Four bosons in a tilted box with a barrier, in one dimension

Four bosons (ħ = m = 1) move in the continuum between hard walls at x = ±6, in the potential v(x) = 0.1x + 4χ[0.25, 0.75], where χ is 1 on its interval and 0 elsewhere. They have the softened dipolar repulsion w(r) = 1/(r² + 1)^(3/2). E is the lowest level, and E′ the second level.

Bounds, including those on one-particle levels and Onsager's cost, are rounded outwards (lower ones down, upper ones up). Gaps and the percentage recovered come from the printed numbers.

The lowest one-particle levels are:
orbital | free wavenumber | energy to first order in v | certified at least
1 | (1/12)π | 0.034 + 0.327 | −0.197
2 | (1/6)π | 0.137 + 0.024 | 0.189
3 | (1/4)π | 0.308 + 0.282 | 0.450
4 | (1/3)π | 0.548 + 0.087 | 0.740
Dropping w gives E ≥ −4 × 0.197 = −0.788.

Onsager: w is positive definite, so the four particles with countercharges 0.7, 0.8, 0.8 and 0.5 at −4.5, −3.25, −1.5 and 2.75 have energy ≥ 0, self-terms included. In place of their repulsion, v gains 0.7w(|x + 4.5|) + 0.8w(|x + 3.25|) + 0.8w(|x + 1.5|) + 0.5w(|x − 2.75|), at a cost of ½(4 + 0.7² + 0.8² + 0.8² + 0.5²)w(0) + 0.56w(1.25) + 0.64w(1.75) + 0.56w(3) + 0.4w(4.25) + 0.4w(6) + 0.35w(7.25) ≤ 3.250. The new levels give E ≥ 4 × 0.652 − 3.250 = −0.642, recovering 9% of w's effect (about 1.62).

A preliminary trial state gives E ≤ 0.85. Bazley's inequality w ≥ P[P(w + c)⁻¹P]⁻¹P − c holds for any projection P and shift c > 0. If P keeps the orbital products with energy under the cutoff 0.85 + 6c, all others stay at or above 0.85, and a finite matrix gives the bound. Projected singly, the pairs in the orbitals (1,1,1,1), even or odd under exchange, would trade means for harmonic means:
pair | number | ⟨w⟩ | 1/⟨1/(w + 0.1)⟩ − 0.1
(1,1) even | 6 | 0.420 | 0.219
First order is about −0.788 + 6 × 0.420 ≈ 1.732. The cutoff 1.45 keeps 30 states and gives 0.668. The best trial state's main configurations in the first eight orbitals have these uncertified weights.
orbitals | energy | in that matrix's lowest state | in the best trial state
(1,1,1,3) | −3 × 0.197 + 0.450 = −0.141 | 0.7499 | 0.6777
(1,1,2,3) | −2 × 0.197 + 0.189 + 0.450 = 0.245 | 0.1135 | 0.1237
(1,1,3,4) | −2 × 0.197 + 0.450 + 0.740 = 0.796 | 0.0492 | 0.0743
(1,2,2,3) | −0.197 + 2 × 0.189 + 0.450 = 0.631 | 0.0433 | 0.0678
(1,1,1,2) | −3 × 0.197 + 0.189 = −0.402 | 0.0187 | 0.0157
(1,1,1,1) | −4 × 0.197 = −0.788 | 0.0076 | 0.0063
(1,1,3,3) | −2 × 0.197 + 2 × 0.450 = 0.506 | 0.0021 | 0.0045
all others | – | 0.0157 | 0.0300

Rayleigh–Ritz gives upper bounds, and gaps are relative to w's effect, 1.62.
c | cutoff | states | lower | upper | gap | time
0.1 | 1.45 | 30 | 0.66 | 0.86 | 12% | 30 ms
0.3 | 2.65 | 88 | 0.787 | 0.849 | 3.8% | 50 ms
0.7 | 5.05 | 311 | 0.825 | 0.837 | 0.74% | 80 ms
1.5 | 9.85 | 1169 | 0.8337 | 0.8350 | 0.080% | 0.75 s
So 0.8337 ≤ E ≤ 0.8350. The trial state has ⟨Σw⟩ ≈ 0.763 and largest natural occupations 2.811, 0.919, 0.231, 0.033.

The same method encloses the other states.
state | bound without w | main orbitals and weight | lower | upper | minus E
second level | −0.402 | (1,1,1,1), 48% | 1.0697 | 1.0716 | [0.2347, 0.2379]
third level | −0.141 | (1,1,3,3), 68% | 1.22687 | 1.22781 | [0.39187, 0.39411]

Other repulsions give:
w | E | E′ − E
0.1/(r² + 1)^(3/2) | [−0.54194, −0.54160] | [0.39085, 0.39159]
0.25/(r² + 1)^(3/2) | [−0.2120, −0.2104] | [0.36056, 0.36316]
0.5/(r² + 1)^(3/2) | [0.2654, 0.2692] | [0.1471, 0.1532]
1.5/(r² + 1)^(3/2) | [1.1784, 1.1831] | [0.3044, 0.3121]